O(3) quantum rotors on the maple-leaf lattice

Each site of the infinite maple-leaf lattice (the 3.3.3.3.6 tiling, whose bonds form disjoint hexagons, disjoint triangles and dimers) has a unit vector n with 3 components, whose squared angular momentum L² has levels l(l + 1). A site has 2 hexagon bonds, 2 triangle bonds and 1 dimer bond.
H = ½ Σ L_i² − Σ_hexagon n_i·n_j − ½ Σ_triangle n_i·n_j − 2 Σ_dimer n_i·n_j.
Bound the ground-state energy per site, e.

Bounds are rounded outwards (lower ones down, upper ones up). Gaps come from the printed bounds.

Write the coupling as −(5/2)n·γn, where the matrix γ has 0.2 on hexagon bonds, 0.1 on triangle bonds and 0.4 on dimer bonds. Then −1 ≤ γ ≤ 1, and dropping L² gives e ≥ −5/2. Next give each bond the share |γ_ij| of its ends' kinetic energy. Its ground state is rotation invariant, and there it is |γ_ij| times the pendulum L² − 5 cos θ, with cos θ = n_i·n_j, which is tridiagonal on the zonal harmonics C_l, since cos θ C_l = ((l + 1)C_(l+1) + l C_(l−1))/(2l + 1). Its off-diagonal entries are negative, so putting any positive numbers in place of the C_l bounds it by the least ratio of a row's value to its C_l. Successive ratios C_l/C_(l−1) = 0.473, 0.253, 0.153, 0.114, 1, 1, … give at least −2.367. The shares add up to ½ per site, so e ≥ −1.184.

Completing a square gives L_i² ≥ div F_i − F_i² for any tangent field F_i. For a matrix B = b(γ), let F_i be the part of (Bn)_i tangent to the sphere, and s = n_i·(Bn)_i. Then L_i² ≥ 2(B_ii − s) + s² − (Bn)_i², and s² − 2s ≥ −1. What is left of H is a quadratic form in unit vectors, which its extreme eigenvalue bounds, so
e ≥ tr b − 1/2 − ½ max(b² + 5γ),
with the trace taken per site and the maximum over −1 ≤ γ ≤ 1. Closed walks, with steps u = 0.2, v = 0.1 and w = 0.4, give tr γ² = 2u² + 2v² + w² = 0.26, tr γ³ = 6uvw + 2v³ = 0.05, tr γ⁴ = 6u⁴ + 20u²v² + 8u²w² + 8uv²w + 6v⁴ + 8v²w² + w⁴ = 0.1142 and tr γ⁵ = 50u³vw + 30u²v³ + 10u²vw² + 50uv³w + 20uvw³ + 10v⁵ + 10v³w² = 0.0549, while tr γ = 0.
b = 1.89 − 1.32γ has tr b = 1.89 and b² + 5γ = 3.5721 + 0.0104γ + 1.7424γ² ≤ 5.325, so e ≥ −1.273.
b = 2.23 − 1.31γ − 0.61γ² has tr b = 2.0714 and b² + 5γ = 4.9729 − 0.8426γ − 1.0045γ² + 1.5982γ³ + 0.3721γ⁴ ≤ 5.098, so e ≥ −0.978.
b = 2.25 − 1.14γ − 0.54γ² − 0.32γ³ has tr b = 2.0936 and b² + 5γ = 5.0625 − 0.13γ − 1.1304γ² − 0.2088γ³ + 1.0212γ⁴ + 0.3456γ⁵ + 0.1024γ⁶ ≤ 5.067, so e ≥ −0.940.
The spherical model's b = √(5 − 5γ) has tr b ≥ 2.1303 by Gauss quadrature, so e ≥ −0.870, which is the spin-wave energy less 1/2.

From above, independent rotors with |ψ|² = exp(κ cos θ) have ⟨cos θ⟩ = m(κ) = coth κ − 1/κ and energy ¼κm − (5/2)m². At κ = 3.8, m = 0.73784 and e ≤ −0.660. If |ψ|² is the distribution of the directions of correlated Gaussian vectors, the bound is only −0.488.

The table collects the lower bounds, by the degree of b. Gaps to −0.660 are relative to the best trial state's |e|, 0.660.
method | e ≥ | gap | seconds
single bonds | −1.184 | 79% | –
degree 1 | −1.273 | 93% | 0.004
degree 2 | −0.978 | 48% | 0.004
degree 3 | −0.940 | 42% | 0.007
degree 5 | −0.891 | 35% | 0.02
degree 8 | −0.875 | 33% | 0.08
square root | −0.870 | 32% | 0.2
So −0.870 ≤ e ≤ −0.660. Second-order perturbation theory gives −(1 + 1/4 + 1/2 × 4)/6 ≈ −0.542, above a trial state. Spin waves give −5/2 + 2.130 ≈ −0.37, above a trial state.

With N components, the coupling scaled as N(N − 1), and the better lower bound's gap relative to the size of the upper bound:
N | factor | e ≥ (bonds) | e ≥ (square root) | e ≤ | state | gap
2 | 1/3 | −0.414 | −0.344 | −0.249 | product | 38%
5 | 10/3 | −3.81 | −2.56 | −1.98 | product | 29%
9 | 12 | −13.39 | −8.49 | −7.06 | Gaussian | 20%
16 | 40 | −44.04 | −27.08 | −24.46 | Gaussian | 11%
32 | 496/3 | −180.54 | −108.89 | −103.51 | Gaussian | 5.2%